Beyond T2 with three-electron density matrices: thiazole (C₃H₃NS), (8e, 7o)

The model geometry is planar Cs, with these bond lengths in Å: C1–C2 1.36; C1–N 1.35; C2–S 1.72; C3–S 1.74; C3–N 1.28; C1–H1 1.07; C2–H2 1.07; C3–H3 1.07. Angles: N–C1–C2 115°, S–C2–C1 110°, H1–C1–C2 126°, H2–C2–C1 129°, H3–C3–N 124°. H is the Coulomb Hamiltonian of 8 electrons in the 7 natural orbitals of a ¹A′ CASSCF/cc-pVDZ solution, with 18 inner orbitals (17 a′, 1 a″) kept full. This finite model is defined by its integrals in double precision, and its lower bounds say nothing about the continuum.

Orbitals (Cs labels; main atomic weights):
1 (a″): π(C–S); S 3p 85%, C3 2p 8%
2 (a′): σ(C1–C2); C2 2p 37%, C1 2p 36%
3 (a″): π(C1–C2, C1–N); C1 2p 40%, N 2p 35%
4 (a″): π(C1–C2, C3–N); C3 2p 35%, C2 2p 32%, N 2p 21%
5 (a″): π*(C–C, C–S, C–N); C3 2p 39%, C2 2p 23%, N 2p 17%
6 (a″): π*(C–C, C–N); C1 2p 42%, N 2p 26%, C2 2p 22%
7 (a′): σ*(C1–C2); C1/C2 2s 46%, C1 2p 26%

The determinant Φ with occupations |2222000⟩ lies at −567.3181 hartree. E is H's lowest singlet eigenvalue, in millihartree (mEh) from there, and −E will be called the correlation energy. How much of the gap that the two-electron conditions leave do the four three-electron conditions close, and which of them matter?

Energy bounds are rounded outwards (lower ones down, upper ones up). The gaps and percentages that follow come from the printed numbers, except the last sentence's shares, which are rounded to add up to 100%.

⟨H⟩ is linear in the one- and two-electron density matrices (the moments), so its minimum under conditions that every state obeys is a lower bound, here certified in interval arithmetic. The minimizing moments are called the optimum. With annihilators a, occupations n = a†a and their total N, ⟨B†B⟩ ≥ 0 for any linear combination B of monomials aa (D), a†a† (Q) or a†a (G). For aaa (T1) or a†aa (T2), the three-electron terms cancel in ⟨B†B + BB†⟩ ≥ 0. The moments are spin-invariant, and obey the sum rules ⟨X(N − 8)⟩ = ⟨XS_z⟩ = 0 for X = 1 or a†a.

Full CI (260 ¹A′ functions) gives a state Ψ with the leading weights |2222000⟩ 0.922, |2211110⟩ 0.024, |2220200⟩ 0.020, |2202020⟩ 0.0076, |2220020⟩ 0.0046, |2022002⟩ 0.0034. Ψ proves E ≤ −81.6580 and is numerically exact, so a lower bound's gap to that is its own slack. With two-electron moments alone:
conditions | E ≥ | gap | gap over −E | seconds
DQG | −88.24 | 6.582 | 8.1% | 0.2
DQG+T1 | −83.223 | 1.565 | 1.9% | 0.5
DQG+T1+T2 | −81.8419 | 0.1839 | 0.23% | 2.2

T1 and T2 each ask only that a sum of two squares be positive. With three-electron moments as further unknowns, each square can be held positive alone: ⟨B†B⟩ ≥ 0 for B of type aaa (D3) and a†a†a† (Q3), which add up to T1, and a†aa (E3) and a†a†a (F3), which add up to T2. The sum rules, now also with X = a†a†aa, tie the 56 electron triples to the 28 pairs. The unknowns grow from 365 to 3,903, and the new conditions are matrices of these sizes, by spatial symmetry.
operators | a′ | a″
D3, Q3, spin 1/2 | 52 | 60
D3, Q3, spin 3/2 | 20 | 15
E3, F3, spin 1/2 | 158 | 185
E3, F3, spin 3/2 | 72 | 75

Each line below adds some of them to DQG+T1+T2. An eigenvalue is the least value of a condition's mean square over B with coefficients of norm 1, and the last column has those below −10⁻⁵ of the conditions left out, at the optimum found. That optimum is uncertified. Its three-electron moments do not enter ⟨H⟩ and need not be unique, so one violated inequality can sometimes be mended at no cost, even where the whole condition cannot.
added | E ≥ | gap over −E | share of the DQG+T1+T2 gap closed | seconds | eigenvalues
D3 and Q3 | −81.8407 | 0.22% | 0.7% | 63 | E3 −0.0016, F3 −0.0020
E3 | −81.7154 | 0.070% | 69% | 73 | Q3 −0.00027, F3 −0.00035
F3 | −81.6777 | 0.024% | 89% | 63 | D3 −0.00009, E3 −0.00014
E3 and F3 | −81.6639 | 0.0072% | 97% | 70 | –
all four | −81.6635 | 0.0067% | 97% | 73 | –

With D3 and Q3, the optimum violates F3, for example on orbitals 2 [σ(C1–C2)], 4 [π(C1–C2, C3–N)] and 7 [σ*(C1–C2)]. Take B₁ = a†₄↑a†₇↑a₂↓ and B₂ = a†₂↑a†₄↑a₇↓.
rounded mean of | Ψ | optimum
B₁†B₁ = n₂↓(1−n₄↑)(1−n₇↑) = n₂↓ − n₂↓n₄↑ − n₂↓n₇↑ + n₂↓n₄↑n₇↑ | 0.03908 | 0.03912
B₂†B₂ = (1−n₂↑)(1−n₄↑)n₇↓ | 0.00026 | 0.00016
B₁†B₂ = (1−n₄↑)a†₂↑a†₂↓a₇↓a₇↑ | −0.00301 | −0.00311
In the last column the cross term's size exceeds the Cauchy–Schwarz limit √(0.03912×0.00016) = 0.00250. For B = B₁ + 10B₂, ⟨B†B⟩ = 0.03912 + 100×0.00016 − 20×0.00311 = −0.00708, against 0.00488 in Ψ. T2 lets this pass, because the optimum's ⟨BB†⟩ is about 94, which makes up for it. Imposing this 2×2 block alone gains next to nothing.

With E3, the optimum violates F3, for example on orbitals 1 [π(C–S)], 2 [σ(C1–C2)] and 3 [π(C1–C2, C1–N)]. Take B₁ = a†₁↑a†₂↑a₂↓ and B₂ = a†₁↑a†₃↑a₃↓.
rounded mean of | Ψ | optimum
B₁†B₁ = (1−n₁↑)(1−n₂↑)n₂↓ = n₂↓ − n₁↑n₂↓ − n₂↑n₂↓ + n₁↑n₂↑n₂↓ | 0.000030 | −0.000003
B₂†B₂ = (1−n₁↑)(1−n₃↑)n₃↓ | 0.000011 | −0.000006
B₁†B₂ = (1−n₁↑)a†₂↓a†₃↑a₃↓a₂↑ | −0.000001 | 0.000028
The last column's −0.000006 for B₂ is already impossible, and the cross term makes it worse. For B = B₁ − B₂, ⟨B†B⟩ = −0.000003 − 0.000006 − 2×0.000028 = −0.000065, against 0.000043 in Ψ. T2 lets this pass, because the optimum's ⟨BB†⟩ is about 0.022, which makes up for it. Imposing this 2×2 block alone gains next to nothing.

The optima can be compared with Ψ. In this selection, n with no arrow counts both spins, and S is an orbital's spin.
rounded mean of | Ψ | all four | DQG+T1+T2 | DQG
n₁ | 1.995 | 1.995 | 1.995 | 1.992
n₂ | 1.983 | 1.983 | 1.983 | 1.980
n₃ | 1.947 | 1.947 | 1.947 | 1.941
n₄ | 1.916 | 1.916 | 1.916 | 1.909
n₅ | 0.082 | 0.082 | 0.082 | 0.093
n₆ | 0.060 | 0.060 | 0.060 | 0.066
n₇ | 0.017 | 0.017 | 0.018 | 0.019
a†₅↑a†₅↓a₄↓a₄↑ | −0.140 | −0.140 | −0.140 | −0.156
a†₆↑a†₆↓a₃↓a₃↑ | −0.089 | −0.089 | −0.089 | −0.108
a†₆↑a†₆↓a₄↓a₄↑ | −0.068 | −0.068 | −0.068 | −0.068
S₃·S₄ | −0.015 | −0.015 | −0.015 | −0.009
S₅·S₆ | −0.014 | −0.014 | −0.014 | −0.008

So −81.6635 ≤ E ≤ −81.6580. The three-electron conditions divide the gap by about 0.1839/0.0055 = 33, for 33 times the run time. What is left is the sum of the certificate's squares in Ψ. In the one found, before rounding, F3 holds 58%, E3 holds 37% and Q3 holds 5%.